One proton and three neutrons in the 0g9/2 shell with pairing and a quadrupole force: bounds on the lowest I = 9, T = 1 level

One proton and three neutrons occupy one j = 9/2 orbit, a finite basis of 20 states, as in the simplest model of ⁸⁴Nb on a ⁸⁰Zr core. In MeV,
H = −3 n₀ − 0.88 n₁ − 0.65 n₂ − 0.35 n₃ − 0.02 n₄ + 0.29 n₅ + 0.48 n₆ + 0.48 n₇ + 0.18 n₈ − 0.55 n₉,
where n_J counts the pairs of angular momentum J = 0, …, 9 (isospin 1 for even J, 0 for odd). The pair energies are those of a quadrupole–quadrupole attraction, rounded, with a further 2 MeV of attraction for J = 0. Bound E, the lowest of the six levels with total spin I = 9 and isospin T = 1.

Bounds are rounded outwards (lower ones down, upper ones up), and the certificate's collected terms down. Gaps and percentages come from the printed numbers.

⟨H⟩ depends only on the mean n_J ≥ 0, so minimizing it under any conditions that every state obeys bounds E from below. There are 4·3/2 = 6 pairs, so E ≥ 6·(−3) = −18. Written as a sum over pairs, T² fixes Y = n₀ + n₂ + n₄ + n₆ + n₈ at T(T + 1)/2 + 3·4·2/8 = 4. Likewise I² fixes X = 2 n₁ + 6 n₂ + 12 n₃ + 20 n₄ + 30 n₅ + 42 n₆ + 56 n₇ + 72 n₈ + 90 n₉ at I(I + 1) + 4·2·j(j + 1) = 90 + 198 = 288. These sum rules give −8.33, at n₀ = 5/2, n₈ = 3/2 and n₉ = 2.

The square of the rank-k multipole operator (k = 2, …, 9) can't be negative. Recoupled into pairs, it is G_k = 4 + 2 Σ R_k(J) n_J ≥ 0, with R_k(J) = −10(−1)^J{9/2 9/2 J; 9/2 9/2 k} (a 6j symbol). The isovector one (k ≥ 1) is G′_k = 12 + 2 (Σ_(J even) − 3 Σ_(J odd)) R_k(J) n_J ≥ 0. The SO(5) quasi-spin Casimir gives n₀ = [(4 − v)(22 − v)/4 + t(t + 1) − 2]/10 at seniority v and reduced isospin t. State counting allows (v, t) = (2, 0) and (4, 1), with n₀ = 4/5 and 0, so n₀ ≤ 4/5.

Of these 18 inequalities the minimum violates six. Each step imposes the violated one that raises the bound most. Only the closest runners-up are named, and bounds come from the unrounded minima.
1. Imposing n₀ ≤ 4/5 gives E ≥ −4.47, at n₀ = 4/5, n₂ = 102/55, n₈ = 74/55 and n₉ = 2. In its place, G₅ (which was −1.5) would give −7.02, G₃ (which was −1.3) would give −7.26 and G₉ (which was −1.0) would give −7.46.
2. G′₁ = 12 − (198 n₀ − 570 n₁ + 174 n₂ − 450 n₃ + 118 n₄ − 234 n₅ + 30 n₆ + 78 n₇ − 90 n₈ + 486 n₉)/99 is −16/11 there. Imposing G′₁ ≥ 0 gives E ≥ −4.39, at n₀ = 4/5, n₁ = 9/88, n₂ ≈ 1.72, n₈ ≈ 1.48 and n₉ = 167/88.
Now all 18 hold. For a certificate, subtract the conditions with rounded multipliers, collect terms, and give all 6 pairs the lowest coefficient:
H ≥ H − 2.275 (4/5 − n₀) − 0.05461 G′₁ − 0.5989 (Y − 4) − 0.01037 (X − 288)
≥ 2.906 − 1.215 n₀ − 1.216 n₁ − 1.216 n₂ − 0.723 n₃ − 0.762 n₄ − 0.151 n₅ − 0.538 n₆ − 0.058 n₇ − 1.216 n₈ − 1.216 n₉
≥ 2.906 − 6·1.216 ≥ −4.39.
Leaving out one group at a time, the linear program falls to −6.55 without seniority and to −4.47 without the G′_k, and can spare the even-rank G_k or the odd-rank G_k.

Trial states in this sector bound E from above. One of greatest G₂, with n_J ≈ 0.44, 0.15, 0.67, 0.29, 1.04, 0.06, 0.34, 0.02, 1.51, 1.49, gives E ≤ −2.38. The best I = 9, T = 1 vector in 23 determinants (9 ms), with n_J ≈ 0.70, 0.06, 0.42, 0.23, 0.93, 0.16, 0.51, 0.13, 1.43, 1.41, gives E ≤ −2.69. The best vector's excess of 1.70 MeV over −4.39 comes from the certificate's terms (multiplier times value in the unrounded state), led by 0.454·0.934 for n₄ (25%), 0.678·0.514 for n₆ (20%), 0.05461·4.66 for G′₁ (15%), 2.275·0.0983 for (4/5 − n₀) (13%) and 1.065·0.162 for n₅ (10%).

For O of the form a†a†a† (T1) or a†a†a (T2), the three-body terms of O†O + OO† ≥ 0 cancel, which leaves 49 matrix conditions on the n_J, of size ≤ 10. Step 2 violates seven, above all T2 at rank 9/2 and isospin 1/2. That one implies −56 n₀ + 244 n₁ − 23 n₂ + 136 n₃ + 17 n₄ + 76 n₅ + 32 n₆ + 19 n₇ + 39 n₈ − 29 n₉ ≥ 0, where step 2 has −57, and this cut alone gives −4.27. With all 49, a minimum (uncertified) has n_J ≈ 0.80, 0.27, 1.31, 0.00, 0.23, 0.00, 0.00, 0.00, 1.66, 1.73.
conditions | E ≥ | gap | time
sum rules | −8.33 | 204% | <1 ms
linear program | −4.39 | 62% | 2 ms
+ T1 | −4.39 | 62% | 30 ms
+ T2 | −4.15 | 53% | 90 ms
Gaps to the upper bound are shares of the 2.76 MeV of binding below 0.07, the mean energy of all T = 1 states. So −4.15 ≤ E ≤ −2.69 MeV, with the lower bound from the T2 row, whose own certificate isn't printed.

Nearby spins have these numbers of levels, two lower bounds and upper bound.
I | levels | linear program | + T1, T2 | E ≤
5 | 8 | −5.01 | −4.72 | −2.41
6 | 7 | −5.34 | −5.00 | −2.79
7 | 8 | −4.74 | −4.47 | −2.21
8 | 6 | −5.03 | −4.71 | −3.37
9 | 6 | −4.39 | −4.15 | −2.69
10 | 4 | −2.36 | −2.24 | −0.83
11 | 4 | −2.12 | −2.02 | −0.41
12 | 2 | −1.82 | −1.78 | 0.21
A further trial vector, of unrestricted spin, puts the lowest T = 1 level at or below −3.44. Run on all 15 possible spins, listed or not, the linear program leaves I ≤ 9 for it, the least bound among the rest being −2.36 at I = 10. Adding T1 and T2 excludes no more.